The critical coupling of a well with an algebraic tail in four dimensions

(a) A particle in four dimensions has H = p² − λv, with ħ = 1, v = y²(4 − y) and y = 1/(1 + r²). Enclose the coupling λ₁ above which it has a negative level with angular momentum ℓ = 1.
(b) As in (a), with ℓ = 2.
(c) As in (a), with ℓ = 3.

Bounds are rounded outwards (lower ones down, upper ones up). Gaps and percentages come from the rounded numbers as printed.

(a) Writing ψ = rYf(r), with Y a spherical harmonic, makes f a radial function in 6 dimensions, with ∇²f = f″ + 5f′/r and weight r⁵. Below, f, g, h and both sides of the rule for −∇² carry an unwritten factor y², which gives the zero-energy decay. Let G invert f ↦ −∇²f; here −∇² takes yⁿ to (4n + 8)[(n + 3)yⁿ⁺² − nyⁿ⁺¹]. Then 1/λ₁ is the top eigenvalue of the positive Birman–Schwinger operator K = Gv. The trace of K is ∫rv dr/4 = 7/16, so λ₁ ≥ 16/7 > 2.2857.

For f > 0 and g = Kf, −∇²g = vf, so Barta's inequality and the Rayleigh quotient of g give inf f/g ≤ λ₁ ≤ ∫vfg/∫vg². Integrals use ∫yⁿ⁺¹/∫yⁿ = (n + 1)/(n + 4) with that factor squared and the weight, in units of ∫y².

With f = 1, vf = 4y² − y³ and g = (1/96)h, where h = 15 − 2y.
  (15 − 2y)(f/g − 32/5) = 64y/5 ≥ 0
  ∫vfh = 60 − 23/2 + 4/7 = 687/14
  ∫vh² = 900 − 465/2 + 152/7 − 5/7 = 1377/2
So λ₁ ≥ 32/5 = 6.4 and λ₁ ≤ 96·(687/14)/(1377/2) = 7328/1071 < 6.8423.

With f = 15 − 2y, vf = 60y² − 23y³ + 2y⁴ and g = (1/160)h, where h = 363 − 74y + 4y².
  (363 − 74y + 4y²)(f/g − 33/5) = 21/5 + 842y/5 − 132y²/5 = y(842/5 − 132y/5) + 21/5 ≥ 0
  ∫vfh = 21780 − 12789/2 + 5336/7 − 300/7 + 20/21 = 676447/42
  ∫vh² = 527076 − 346665/2 + 174488/7 − 13435/7 + 1640/21 − 4/3 = 2260967/6
So λ₁ ≥ 33/5 = 6.6 and λ₁ ≤ 160·(676447/42)/(2260967/6) < 6.8386.

So 6.6000 ≤ λ₁ ≤ 6.8386, a gap of 3.5% of λ₁ itself. Numerically (uncertified) λ₁ ≈ 6.83729. On the same scale the lower bounds 2.2857, 6.4000 and 6.6000 miss it by 67%, 6.4% and 3.5%, and the upper bounds 6.8423 and 6.8386 by 0.073% and 0.019%.

(b) Writing ψ = r²Yf(r), with Y a spherical harmonic, makes f a radial function in 8 dimensions, with ∇²f = f″ + 7f′/r and weight r⁷. Below, f, g, h and both sides of the rule for −∇² carry an unwritten factor y³, which gives the zero-energy decay. Let G invert f ↦ −∇²f; here −∇² takes yⁿ to (4n + 12)[(n + 4)yⁿ⁺² − nyⁿ⁺¹]. The trace of K is ∫rv dr/6 = 7/24, so λ₁ ≥ 24/7 > 3.428.

Integrals use ∫yⁿ⁺¹/∫yⁿ = (n + 2)/(n + 6) with that factor squared and the weight, in units of ∫y².

With f = 1, vf = 4y² − y³ and g = (1/240)h, where h = 19 − 3y.
  (19 − 3y)(f/g − 101/8) = 1/8 + 303y/8 ≥ 0
  ∫vfh = 76 − 31/2 + 5/6 = 184/3
  ∫vh² = 1444 − 817/2 + 125/3 − 3/2 = 3227/3
So λ₁ ≥ 101/8 = 12.625 and λ₁ ≤ 240·(184/3)/(3227/3) = 44160/3227 < 13.685.

With f = 19 − 3y, vf = 76y² − 31y³ + 3y⁴ and g = (1/120)h, where h = 175 − 45y + 3y².
  (175 − 45y + 3y²)(f/g − 13) = 5 + 225y − 39y² = y(225 − 39y) + 5 ≥ 0
  ∫vfh = 13300 − 8845/2 + 1790/3 − 38 + 21/22 = 311425/33
  ∫vh² = 122500 − 93625/2 + 23375/3 − 1385/2 + 357/11 − 7/11 = 2733010/33
So λ₁ ≥ 13 and λ₁ ≤ 120·(311425/33)/(2733010/33) < 13.674.

So 13.000 ≤ λ₁ ≤ 13.674, a gap of 4.9% of λ₁ itself. Numerically (uncertified) λ₁ ≈ 13.6680. On the same scale the lower bounds 3.428, 12.625 and 13.000 miss it by 75%, 7.6% and 4.9%, and the upper bounds 13.685 and 13.674 by 0.12% and 0.044%.

(c) Writing ψ = r³Yf(r), with Y a spherical harmonic, makes f a radial function in 10 dimensions, with ∇²f = f″ + 9f′/r and weight r⁹. Below, f, g, h and both sides of the rule for −∇² carry an unwritten factor y⁴, which gives the zero-energy decay. Let G invert f ↦ −∇²f; here −∇² takes yⁿ to (4n + 16)[(n + 5)yⁿ⁺² − nyⁿ⁺¹]. The trace of K is ∫rv dr/8 = 7/32, so λ₁ ≥ 32/7 > 4.571.

Integrals use ∫yⁿ⁺¹/∫yⁿ = (n + 3)/(n + 8) with that factor squared and the weight, in units of ∫y².

With f = 1, vf = 4y² − y³ and g = (1/480)h, where h = 23 − 4y.
  (23 − 4y)(f/g − 125/6) = 5/6 + 250y/3 ≥ 0
  ∫vfh = 92 − 39/2 + 12/11 = 1619/22
  ∫vh² = 2116 − 1265/2 + 744/11 − 28/11 = 34069/22
So λ₁ ≥ 125/6 > 20.833 and λ₁ ≤ 480·(1619/22)/(34069/22) < 22.811.

So 20.833 ≤ λ₁ ≤ 22.811, a gap of 8.7% of λ₁ itself. Numerically (uncertified) λ₁ ≈ 22.7731. On the same scale the lower bounds 4.571 and 20.833 miss it by 80% and 8.5%, and the upper by 0.17%.